Quantum Max Cut on a graph with 8 vertices and 13 edges

On 8 qubits, hᵢⱼ = (1 − SWAPᵢⱼ)/2 projects on a singlet. Bound the top eigenvalue λ of Σ hᵢⱼ over the 13 edges 1–2, 1–4, 2–3, 2–4, 3–4, 3–8, 4–5, 4–6, 5–6, 5–7, 6–7, 6–8, 7–8.

Bounds are rounded outwards (lower ones down, upper ones up). Percentages come from the printed bounds, and the share of λ that the matching achieves is rounded down.

Any state's score bounds λ from below. A maximum cut, {1,3,6,7} | {2,4,5,8}, misses 2–4, 4–5, 6–7, and scores 10/2 as a product state. Singlets on the matching 1–2, 3–8, 4–6, 5–7 leave 1/4 on the other edges, and score 4 + 9/4 = 6.25.

From above, a star of d edges has Σh ≤ (d+1)/2, so the positive parts of 2⟨h⟩ − 1 form a fractional matching. Its dual, yᵢ + yⱼ ≥ 1 with y = 1/2 on every vertex, gives λ ≤ (13 + 4)/2 = 8.5.

Squares of Hermitian operators are nonnegative, and expand by h² = h and {hᵢⱼ, hᵢₖ} = (hᵢⱼ + hᵢₖ − hⱼₖ)/2.
  (3 − 2(h₁₂ + h₂₃) − h₂₄)² = 9 − 5(h₁₂ + h₂₃) − 3h₂₄ − 2h₁₃ − (h₁₄ + h₃₄), weight 14
  (2 − (h₂₃ + h₃₄ + h₃₈))² = 4 − 2(h₂₃ + h₃₄ + h₃₈) − 0.5(h₂₄ + h₂₈ + h₄₈), weight 62
  (3 − (h₁₄ + h₃₄ + h₄₅) − 2h₄₆)² = 9 − 3(h₁₄ + h₃₄ + h₄₅) − 5h₄₆ − 0.5(h₁₃ + h₁₅ + h₃₅) − (h₁₆ + h₃₆ + h₅₆), weight 19
  (9 − 4(h₄₅ + h₅₆) − 6h₅₇)² = 81 − 36(h₄₅ + h₅₆) − 48h₅₇ − 8h₄₆ − 12(h₄₇ + h₆₇), weight 2
  (2 − (h₄₆ + h₅₆ + h₆₇ + h₆₈))² = 4 − 1.5(h₄₆ + h₅₆ + h₆₇ + h₆₈) − 0.5(h₄₅ + h₄₇ + h₄₈ + h₅₇ + h₅₈ + h₇₈), weight 15
  (7 − 5h₅₇ − 3(h₆₇ + h₇₈))² = 49 − 30h₅₇ − 21(h₆₇ + h₇₈) − 7.5(h₅₆ + h₅₈) − 4.5h₆₈, weight 3
  (6 − 3h₃₈ − 4h₆₈ − 2h₇₈)² = 36 − 18h₃₈ − 22h₆₈ − 13h₇₈ − 6h₃₆ − 3h₃₇ − 4h₆₇, weight 4
  (3 − 2(h₁₂ + h₁₄ + h₂₄))² = 9 − 6(h₁₂ + h₁₄ + h₂₄), weight 21
  (3 − 2(h₄₅ + h₄₆ + h₅₆))² = 9 − 6(h₄₅ + h₄₆ + h₅₆), weight 10
  (3 − 2(h₆₇ + h₆₈ + h₇₈))² = 9 − 6(h₆₇ + h₆₈ + h₇₈), weight 12
The weighted sum is ≥ 0, with constant 14×9 + 62×4 + 19×9 + 2×81 + 15×4 + 3×49 + 4×36 + 21×9 + 10×9 + 12×9 = 1445. Dropping non-edges, each coefficient of −h should reach 196:
  1–2: 14×5 + 21×6 = 196
  1–4: 14×1 + 19×3 + 21×6 = 197
  2–3: 14×5 + 62×2 = 194, short by 2
  2–4: 14×3 + 62×0.5 + 21×6 = 199
  3–4: 14×1 + 62×2 + 19×3 = 195, short by 1
  3–8: 62×2 + 4×18 = 196
  4–5: 19×3 + 2×36 + 15×0.5 + 10×6 = 196.5
  4–6: 19×5 + 2×8 + 15×1.5 + 10×6 = 193.5, short by 2.5
  5–6: 19×1 + 2×36 + 15×1.5 + 3×7.5 + 10×6 = 196
  5–7: 2×48 + 15×0.5 + 3×30 = 193.5, short by 2.5
  6–7: 2×12 + 15×1.5 + 3×21 + 4×4 + 12×6 = 197.5
  6–8: 15×1.5 + 3×4.5 + 4×22 + 12×6 = 196
  7–8: 15×0.5 + 3×21 + 4×13 + 12×6 = 194.5, short by 1.5
Since h ≤ 1, λ ≤ (1445 + 9.5)/196 < 7.4210.

Diagonalization certifies 7.04285 ≤ λ ≤ 7.04286. Measured from the lower end, the stars are 21% off and these squares 5.4%. At level k of a hierarchy, a semidefinite program finds the best sum of squares of degree-k polynomials in Paulis or swaps:
  Pauli level 1 (28 moments): λ ≤ 8.9666, 27% off
  swap level 1 (238 moments): λ ≤ 7.0801, 0.53% off
  Pauli level 2 (238 moments, 0.1 s): λ ≤ 7.0469, 0.058% off
  swap level 1 plus products of two edges (615 moments, 0.7 s): λ ≤ 7.04286, <0.001% off

Uncertified ⟨h⟩ at swap level 1 (in brackets, the top eigenstate): 0.79 (0.84) on 1–2, 0.61 (0.58) on 1–4, 0.66 (0.62) on 2–3, 0.08 (0.06) on 2–4, 0.60 (0.65) on 3–4, 0.65 (0.63) on 3–8, 0.38 (0.34) on 4–5, 0.62 (0.65) on 4–6, 0.38 (0.35) on 5–6, 0.89 (0.93) on 5–7, 0.23 (0.21) on 6–7, 0.73 (0.76) on 6–8, 0.45 (0.41) on 7–8. The relaxation puts 7.526 on the 21 pairs within {2…8}, where a total spin ≥ 1/2 allows (7 − 1)(7 + 3)/8 = 7.5. That constraint alone gives 7.0765, closing 10% of the gap.

Total spin 4 scores 0. For each lower total spin S, the top eigenvalue, and its bound from swap level 1 with ⟨hS²⟩ = S(S+1)⟨h⟩ imposed:
  S = 3, irrep [7,1], dimension 8 − 1 = 7: x/2 ≈ 3.171, where x³ − 13x² + 52x − 62 = 0; bound 3.172
  S = 2, irrep [6,2], dimension 28 − 8 = 20: 5.186; bound 5.260
  S = 1, irrep [5,3], dimension 56 − 28 = 28: 6.327; bound 6.528
  S = 0, irrep [4,4], dimension 70 − 56 = 14: 7.043; bound 7.056
Only S = 0 has a bound reaching λ.

By the printed squares alone, the matching achieves 6.25/7.4210 ≥ 84.2% of λ.